Bound states of a network with two attractive vertices and three leads

The wires are AB, AC, BE, CD, CF, EG, FG, FH, HI, IJ, JK, JM, KL, MN of length 1. Half-infinite leads start at F and I (two of them). A continuous ψ has the energy ∫ψ′² + Σαψ(vertex)², with α = −1 at M; α = −1/2 at H; α = 0 at D, I, J and N; α = 1 at A, B and L; α = 2 at C and E; α = 3 at F, G and K. Count the levels λ = −κ² below the continuum, and bound them.

Bounds on λ and κ are rounded outwards (lower ones down, upper ones up), and for the supersolution κ coth κℓ is rounded down and κ/sinh κℓ up. Percentages and factors come from the printed bounds, and are rounded up.

For given vertex values, named after the vertices, the least energy is approached with ψ linear on the wires and nearly constant on the leads:

3A² + 3B² + 5C² + D² + 4E² + 6F² + 5G² + 3H²/2 + 2I² + 3J² + 5K² + 2L² + M² + N² − 2AB − 2AC − 2BE − 2CD − 2CF − 2EG − 2FG − 2FH − 2HI − 2IJ − 2JK − 2JM − 2KL − 2MN
= (D − C)² + 2(L − K/2)² + (9/2)(K − 2J/9)² + (N − M)² + 3(A − B/3 − C/3)² + (8/3)(B − C/8 − 3E/8)² + (29/8)(C − E/29 − 8F/29)² + (105/29)(E − F/105 − 29G/105)² + (496/105)(G − 53F/248)² + (683/124)(F − 124H/683)² + (1801/1366)(H − 1366I/1801)² + (2236/1801)(I − 1801J/2236)² + (39691/20124)(J − 20124M/39691)² − (20124/39691)M².

With one negative square, there is exactly one negative level.

Cutting every wire at its midpoint lowers all levels, and forcing ψ = 0 at a vertex's neighbours raises the lowest. Either way, each attractive vertex is left at the centre of a star, whose κ solves one equation.

vertex | cut star | pinned star
H | κ[2 tanh(κ/2)] = 1/2, κ ≤ 0.723 | unbound: Σ1/ℓ = 2 ≥ 1/2
M | κ[2 tanh(κ/2)] = 1, κ ≤ 1.044 | unbound: Σ1/ℓ = 2 ≥ 1

So λ₁ ≥ −1.09. No pinned star binds, though the network does.

For given vertex values, the least energy plus κ²∫ψ² is a quadratic form. Its matrix Q has the diagonal α + κ×(leads) + Σκ coth κℓ and the off-diagonals −κ/sinh κℓ. At κ = 0.53, (κ coth κℓ, κ/sinh κℓ) is (1.091, 0.955) for ℓ = 1. Rounded down and applied to (1, 1, 1, 1, 1, 2, 1, 10, 14, 36, 8, 4, 101, 89), Q gives

A: 3.182×1 − 0.955×(1 + 1) = 1.272
B: 3.182×1 − 0.955×(1 + 1) = 1.272
C: 5.273×1 − 0.955×(1 + 1 + 2) = 1.453
D: 1.091×1 − 0.955×1 = 0.136
E: 4.182×1 − 0.955×(1 + 1) = 2.272
F: 6.803×2 − 0.955×(1 + 1 + 10) = 2.146
G: 5.182×1 − 0.955×(1 + 2) = 2.317
H: 1.682×10 − 0.955×(2 + 14) = 1.54
I: 3.242×14 − 0.955×(10 + 36) = 1.458
J: 3.273×36 − 0.955×(14 + 8 + 101) = 0.363
K: 5.182×8 − 0.955×(36 + 4) = 3.256
L: 2.091×4 − 0.955×8 = 0.724
M: 1.182×101 − 0.955×(36 + 89) = 0.007
N: 1.091×89 − 0.955×101 = 0.644

Such a positive vector with no negative row (a supersolution) makes Q positive semidefinite, so λ₁ ≥ −0.2809. In general Q has one negative pivot for each level below −κ². Take the pivots from A to N.

At κ = 0.52 they are 3.18, 2.89, 4.95, 0.904, 3.86, 6.56, 4.80, 1.53, 2.62, 2.92, 4.86, 1.90, 0.841, 0.0015, and at 0.519 the negative one is N's −0.00045, so −0.2704 ≤ λ₁ ≤ −0.2693.

Against that upper bound, κ² of the deepest cut star overstates the binding energy by at most a factor of 4.1, and the supersolution, with κ set just above the numerical ground state's, overstates it by at most 4.4%.

With R the inverse of the zero-energy form's matrix, changing one α by −1/Rᵥᵥ makes that form singular, and a level passes through zero.

vertex | α | Rᵥᵥ | the count becomes
A | 1 | 236/559 | 2 for α < −323/236 ≈ −1.37
B | 1 | 236/559 | 2 for α < −323/236 ≈ −1.37
C | 2 | 164/559 | 2 for α < −231/164 ≈ −1.41
D | 0 | 723/559 | 2 for α < −559/723 ≈ −0.773
E | 2 | 164/559 | 2 for α < −231/164 ≈ −1.41
F | 3 | 124/559 | 2 for α < −187/124 ≈ −1.51
G | 3 | 124/559 | 2 for α < −187/124 ≈ −1.51
H | −1/2 | 683/559 | 2 for α < about −1.32
I | 0 | 0.8055 | 2 for α < about −1.24
J | 0 | 0 | 1 for every α
K | 3 | 2/9 | 2 for α < −3/2
L | 1 | 5/9 | 2 for α < −4/5
M | −1 | −1.972 | 0 for α ≥ about −0.493
N | 0 | −0.9723 | 0 for α ≥ about 1.03